Ground state of 24 particles with the Yukawa repulsion exp(−2r)/r on an open cylinder

24 identical classical particles lie on the cylinder ρ = 1, 0 ≤ z ≤ 1 (ρ is the distance from the z axis). Each of the 276 pairs adds v = exp(−2r)/r, with r the straight-line distance. Enclose the lowest energy E₀ over all configurations.

Bounds are rounded outwards (lower ones down, upper ones up). Gaps come from the printed bounds.

The tangent in r² at r = 1.62 gives v ≥ 0.075426 − 0.019529r² (rounded outwards). All points lie in a ball of squared radius 1.25, so Σ_pairs r² ≤ 720, and E₀ ≥ 6.7. A regular 24-gon at ρ = 1 has the distances 0.261, 0.518, 0.765, 1, 1.218, 1.414, 1.587, 1.732, 1.848, 1.932, 1.983, 2. Unrounded, they give v = 2.273, 0.6861, 0.2827, 0.1353, 0.07194, 0.04179, 0.02638, 0.01807, 0.01344, 0.01087, 0.009558, 0.009158, so E₀ ≤ 85.8.

The best of 600 numerical descents (point group D2h), with its particles grouped by place on the meridian, and with distances and energies from the unrounded positions:
particles | ρ | z | azimuths φ (°) | nearest r | Σv within
10 | 1 | 0 | 0 34 74 107 140 180 214 254 287 320 | 0.57 to 0.58 | 6.0462
4 | 1 | 0.5 | 54 159 234 339 | 0.604 | 0.2150
10 | 1 | 1 | 0 34 74 107 140 180 214 254 287 320 | 0.57 to 0.58 | 6.0462
Pairs between rows add 5.3144 (1 with 2), 3.9837 (1 with 3), 5.3144 (2 with 3). The total, verified and rounded up, gives E₀ ≤ 26.920.

Let K(x, x′) = Σ_m K_m(s, s′) cos m(φ − φ′), s being the place on the meridian. If each K_m is a positive semidefinite form in a few functions of s, then Σ_ij K, with i = j included, is a sum of squares. Subtracting it and sharing the one-body terms among the pairs gives E₀ ≥ 276 min [v − 2K(x, x′) + W(x) + W(x′)] with W = −K(x, x)/23. With functions adapted to the trial configuration above, a semidefinite program picks K at sampled positions, and the minimum is then bounded rigorously on small cells that cover all positions. Its dual, the relaxed optimum, is a pair distribution that no configuration need have. The table gives its (uncertified) particle count and mean z in zones cut midway between the rows above. Gaps are relative to 24a|v′(a)| = 28.5, with a = 0.574 the median nearest distance.
functions for m = 0, 1, … | relaxed optimum | lower bound | gap | seconds
3 2 2 1 1 | 11.98 at ≈0, 0.05 at 0.5, 11.97 at 1 | 15.7 | 39% | 5.6
4 3 3 2 2 2 | 10.94 at 0.01, 2.15 at 0.5, 10.91 at 0.99 | 23.02 | 14% | 6.6
5 4 4 4 3 3 3 2 2 | 10.97 at 0.02, 2.06 at 0.5, 10.97 at 0.98 | 26.405 | 1.8% | 6.3
7 6 5 5 5 5 5 4 4 4 3 3 2 | 10.22 at ≈0, 3.56 at 0.5, 10.22 at 1 | 26.829 | 0.32% | 8.7
9 8 8 7 7 7 7 7 6 6 6 5 5 4 4 3 3 2 | 10.25 at ≈0, 3.51 at 0.5, 10.24 at 1 | 26.839 | 0.28% | 16

A harmonic costs nothing on a thin ring where its own sum vanishes. On the trial's first row of 10, the unrounded angles give Σ_ij cos m(φ − φ′) = 0, 0.09, 0, 0.74, 0, 1.05, 0, 1.62, 0, 87.86, 0, 2.45, 0, 11.72 for m = 1 to 14. Of the best kernel's gap of 0.081 (with shares from unrounded values), 26% is the trial's Σ_ij K, led by m = 4 (10%) and m = 2 (7%). Passing from sampled positions to whole cells loses 14%, and the rest is pairs above the minimum.

The number n of particles with 0.25 < z < 0.75 is 4 in the trial and 3.51 in the best kernel's relaxed optimum. Once n is fixed, pairs with two, one or no particles there can have separate minima. For n = 4 a new kernel gives 6 × 0.097391 + 80 × 0.098305 + 190 × 0.096851 ≥ 26.850. One more kernel is made for n = 0 to 3 together and one for n = 5 to 24 together (38 s in all), and each n takes the best bound from any kernel, the earlier ones included:
n | E, at least
0 | 26.921
1 | 26.911
2 | 26.889
3 | 26.854
4 | 26.850
5 | 26.935
6 | 27.112
7 to 24 | 27.301
Bounds above 26.920 rule out all but n = 1 to 4 for a ground state. In all, 26.850 ≤ E₀ ≤ 26.920, a gap of 0.25% against the tangent's 71%.